Weighted cluster bounds for the Hubbard model on the square-octagon lattice at n = 1

Spin-½ electrons move on an infinite two-dimensional lattice with sites A, B, C and D in each cell. Each cell's bonds, with the far end's cell offset in brackets, are of two types:
  α (in squares): A–B, A–D, B–C, C–D
  β (between squares): A–C(1,0), B–D(0,1)
Each site has three bonds.

  H = −Σ_bonds t T_ij + Σ_sites (U/2) q_i²,

with T_ij = Σ_σ (c†_iσ c_jσ + h.c.) and q_i = n_i − 1. Here t = 1 and U = 16. There is n = 1 electron per site, and e is the ground-state energy per site. How well do clusters of 2 to 8 sites, and stars, bound e from below?

Bounds are rounded outwards (lower ones down, upper ones up), and levels are rounded down unless marked “about”. Gaps and percentages come from the printed numbers.

Single bonds. Sharing each site's terms equally among its bonds writes H as a sum of two-site operators h.
  α, 4 per cell: h = −T_12 + (8/3)(q_1² + q_2²). Its covalent and even ionic singlets form [[0, −2], [−2, 16/3]]. With N = 0 to 4 electrons the lowest levels are 16/3, 5/3, −2/3, 5/3 and 16/3.
  β, 2 per cell: the same h as α.
The minima add, so e ≥ [4 × (−0.6667) + 2 × (−0.6667)]/4 ≥ −1.0001.

Stars. Give each site its own terms and half of each of its bonds. Its neighbours then enter through a single orbital 2, with hopping ½√(Σt²).
  Σt² = 3 × 1², so h = −√0.75 T_12 + 8 q_1², with lowest levels 8, 4 − 0.5√67 ≥ −0.0927, 4 − √19 ≥ −0.3589, 4 − 0.5√67 ≥ −0.0927 and 8 for N = 0 to 4.
So e ≥ 4 × (−0.3589)/4 = −0.3589.

Upper bounds come from trial states. Uncorrelated sites, filled at random so as to minimize just the on-site terms, have energy 0. A Hartree–Fock state in a doubled cell (local spins up to 0.49, hardly any net spin) gives e ≤ −0.1855. Separate strips holding 11/12 of the bonds, in matrix-product states of bond dimension 120, give e ≤ −0.2134. A gap is the distance from a lower bound to −0.2134, relative to the energy 0.2134 gained over the uncorrelated sites.

Anderson's clusters. Averaging a ground state over the lattice's symmetries keeps its energy and gives equivalent terms equal means. All sites are equivalent. So if a cluster operator h has the same total coefficient, for each type of term, as one cell of H, then 4e = ⟨h⟩, which is at least the lowest level λ of h over all sectors of particle number and Sᶻ. Particle–hole symmetry makes a chemical potential unnecessary. A cluster's means refer to the lowest state of h, or to a mixture if there are several. The table gives the lower bound on e when each total is shared equally, and when the shares are optimized. Sites are named by position, so B10 is site B of cell (1,0).
row | sites | shape | bonds | largest sector | equal weights | optimized | gap | seconds
(a) | A00 B00 D01 | path | 1α 1β | 9 | −0.7225 | −0.5356 | 151% | <0.1
(b) | A00 B00 C00 D01 | star | 2α 1β | 36 | −0.4709 | −0.3028 | 42% | <0.1
(c) | A00 B00 C00 D00 D01 | 4-ring, one dangling site | 4α 1β | 100 | −0.4482 | −0.2875 | 35% | 0.1
(d) | A00 B00 C00 D00 D01 C10 | 4-ring, two dangling sites | 4α 2β | 400 | −0.3732 | −0.2664 | 25% | 0.3
(e) | A00 B00 C00 D00 A01 C01 D01 | 4-ring, three dangling sites | 6α 1β | 1225 | −0.5045 | −0.2629 | 23% | 2
(f) | A01 B10 A11 B11 C11 D11 D12 | 4-ring, three dangling sites | 4α 3β | 1225 | −0.3599 | −0.2516 | 18% | 1
(g) | A00 B00 C00 D00 A01 B01 C01 D01 | two 4-rings | 8α 1β | 4900 | −0.5404 | −0.2594 | 22% | 5
(h) | A01 B10 A11 B11 C11 D11 D12 C21 | 4-ring, four dangling sites | 4α 4β | 4900 | −0.3784 | −0.2440 | 14% | 4
With equal weights (e), (g) and (h) each lose to some smaller cluster. Optimized, (b) with 4 sites beats every equal-weight row. At equal size, optimized (h) beats (g) despite having fewer bonds.

Number the sites as listed, from 1. Row (a) has bonds α 12, β 23. Its optimized weights round to
  h = −4 T_12 − 2 T_23 + 6.33 q_1² + 25.72 q_2² − 0.05 q_3².
With 0, 1, 2, … electrons the lowest levels are about 32.00, 5.34, −2.145, −2.142, −2.145, 5.34, 32.00. The proved minimum gives e ≥ −2.1448/4 = −0.5362. A separate certificate, not shown, has less rounded coefficients, and its own minimum over all particle numbers gives −0.5356.

Row (c) has bonds α 12 14 23 34, β 25. Its optimized weights round to
  h = −3.68(T_12 + T_23)/2 − 0.32(T_14 + T_34)/2 − 2 T_25 + 4.06(q_1² + q_3²)/2 + 26.6 q_2² − 0.04 q_4² + 1.38 q_5².
The levels are about 32.00, 4.97, 2.02, 0.20, −1.152, −1.150, −1.152, 0.20, 2.02, 4.97, 32.00. The proved minimum gives e ≥ −1.1524/4 = −0.2881. A separate certificate with less rounded coefficients gives −0.2875.

Row (d) has bonds α 12 14 23 34, β 16 25. Its optimized weights round to
  h = −1.94 T_12 − 1.92(T_14 + T_23)/2 − 0.14 T_34 − 2(T_16 + T_25)/2 + 29.53(q_1² + q_2²)/2 + 1.99(q_3² + q_4²)/2 + 0.48(q_5² + q_6²)/2.
The levels are about 32.00, 15.18, 1.69, 0.58, −0.45, −0.75, −1.066, −0.75, −0.45, 0.58, 1.69, 15.18, 32.00. The proved minimum gives e ≥ −1.0656/4 = −0.2664.

Row (h) has bonds α 34 36 45 56, β 15 26 38 47. In its certificate, h is the sum over rows of the coefficient times the average of the operators.
operators | equal share | mean at equal shares (uncertified) | optimized coefficient, rounded
q_i², total 32:
  q_1², q_2², q_7², q_8² | 1/2 | 0.01 | 0.3
  q_3², q_4², q_5², q_6² | 1/2 | 0.07 | 31.7
The terms that leave no choice add −4(T_34 + T_36 + T_45 + T_56)/4 − 2(T_15 + T_26 + T_38 + T_47)/4.
The levels are about 32.00, 22.05, 13.05, 6.09, −0.56, −0.66, −0.77, −0.88, −0.976, −0.88, −0.77, −0.66, −0.56, 6.09, 13.05, 22.05, 32.00. The proved minimum gives e ≥ −0.9759/4 ≥ −0.2440. Equal weights let ⟨q_3²⟩ exceed ⟨q_1²⟩ by 0.06, and the optimum brings both to about 0.03.

Reweighting (h) gains 0.1344, or 81% of its gap at equal weights.

The gap 0.0306 of (h) splits among the terms of H by the difference of their uncertified means:
term | coefficient per site | mean in the bound | in the best trial state | part of the gap
T_ij on α bonds | −1 | 0.30932 | 0.32501 | −0.0157
T_ij on β bonds | −0.5 | 0.35451 | 0.17985 | 0.0873
q_i² | 8 | 0.03033 | 0.02518 | −0.0412
These approximate parts add up to 0.0304.

Result: −0.2440 ≤ e ≤ −0.2134, a gap of 14%. The lower bound comes from row (h), as worked above. The best mean-field energy found, −0.1855, is too high by 0.0279 to 0.0585.